Two unequal rooms joined by two doors

The hard box 0 < x < 5, 0 < y < 6 has a thin hard wall at x = 3, open for 0 < y < 1 and 2 < y < 5. Bound the lowest levels of the continuum −∇².

Bounds, including those on the lowest level's shift, are rounded outwards (lower ones down, upper ones up). Gaps, percentages and the shift come from the printed numbers.

Without the wall, the first levels are 61π²/900 = 0.6689 and 34π²/225 = 1.491. With the doors shut, the first is 5π²/36 = 1.3708. At energy E, the mode sin qy with q = mπ/6 has κ = √(q² − E), and with unit value at the wall and zero at both ends, its slope drops there by D = κ(coth 3κ + coth 2κ).

Weinstein's method lowers the levels by relaxing ψ = 0 on the wall to the single condition ∫gψ dy = 0. Take g = 3 on (1, 1.25), 3 on (1.25, 1.75), 12 on (1.75, 2), 10 on (5, 5.25) and 2 on (5.25, 6), so that G = ∫g sin qy dy = [3 cos(q) + 9 cos(7q/4) − 12 cos(2q) + 10 cos(5q) − 8 cos(21q/4) − 2 cos(6q)]/q. At E = 0.907:

m | κ | D | G | G²/D ≤
1 | 0.795515i | −0.8614 | 5.3623 | −33.38
2 | 0.4355 | 1.125 | 2.4005 | 5.13
3 | 1.2492 | 2.517 | 5.568 | 12.32
4 | 1.8653 | 3.733 | −4.915 | 6.48
5 | 2.439 | 4.878 | −0.830 | 0.15
6 | 2.994 | 5.988 | −4.768 | 3.80
7 | 3.5393 | 7.079 | 0.981 | 0.14
8 | 4.079 | 8.158 | 2.387 | 0.70
9 | 4.615 | 9.230 | 0.672 | 0.05
10 | 5.149 | 10.30 | 1.425 | 0.20

The later terms add at most 4.27, for a total of at most −0.14. A negative total means that the constraint removes the one level below E, so λ₁ ≥ 0.907. From above, let ψ solve −∇²ψ = Eψ in each room. Across the doors it is piecewise linear, with 0 at the ends and 0 at 0.5, 2 at 2.5, 3 at 3.5 and 2 at 4.5. Its transform is F = [−4 sin(2q) + 3 sin(5q/2) + 2 sin(7q/2) + 3 sin(9q/2) − 4 sin(5q)]/q². At E = 0.945:

m | κ | D | F | F²D ≤
1 | 0.8191i | −1.059 | 5.423 | −31.14
2 | 0.3894 | 1.070 | −2.280 | 5.57
3 | 1.234 | 2.487 | −2.194 | 11.98
4 | 1.85513 | 3.713 | 1.382 | 7.10
5 | 2.431 | 4.862 | 0.093 | 0.05
6 | 2.9874 | 5.975 | 0.405 | 0.99
7 | 3.534 | 7.068 | −0.171 | 0.21
8 | 4.0744 | 8.149 | −0.444 | 1.61
9 | 4.611 | 9.222 | 0.116 | 0.13
10 | 5.145 | 10.29 | −0.091 | 0.09

The later terms add at most 3.29, for a total of at most −0.12. This has the sign of ∫|∇ψ|² − Eψ², so λ₁ ≤ 0.945. With several functions of each kind the sums become matrices, whose negative eigenvalues count the levels. The first row below starts afresh, with a constant g on each piece of wall and a single hat function in each door, and later rows subdivide these, most finely near the wall's tips.

functions g, ψ | λ₁ | λ₂ | λ₃ | λ₄ | λ₁'s gap/shift | time
2, 2 | 0.87 to 1.01 | 1.833 to 1.922 | 2.09 to 2.24 | 2.98 to 3.35 | 31% | 0.1 s
7, 7 | 0.908 to 0.934 | 1.858 to 1.875 | 2.117 to 2.144 | 3.061 to 3.130 | 5.8% | 0.2 s
14, 16 | 0.9169 to 0.9232 | 1.863 to 1.868 | 2.124 to 2.132 | 3.078 to 3.095 | 1.4% | 0.2 s
31, 35 | 0.91942 to 0.91993 | 1.864 to 1.866 | 2.127 to 2.128 | 3.083 to 3.085 | 0.11% | 0.4 s

The shift of λ₁ from the shut room is 0.4508 to 0.4514, and the table divides by the first. That is 64% of what removing the wall would give, with 67% of it open.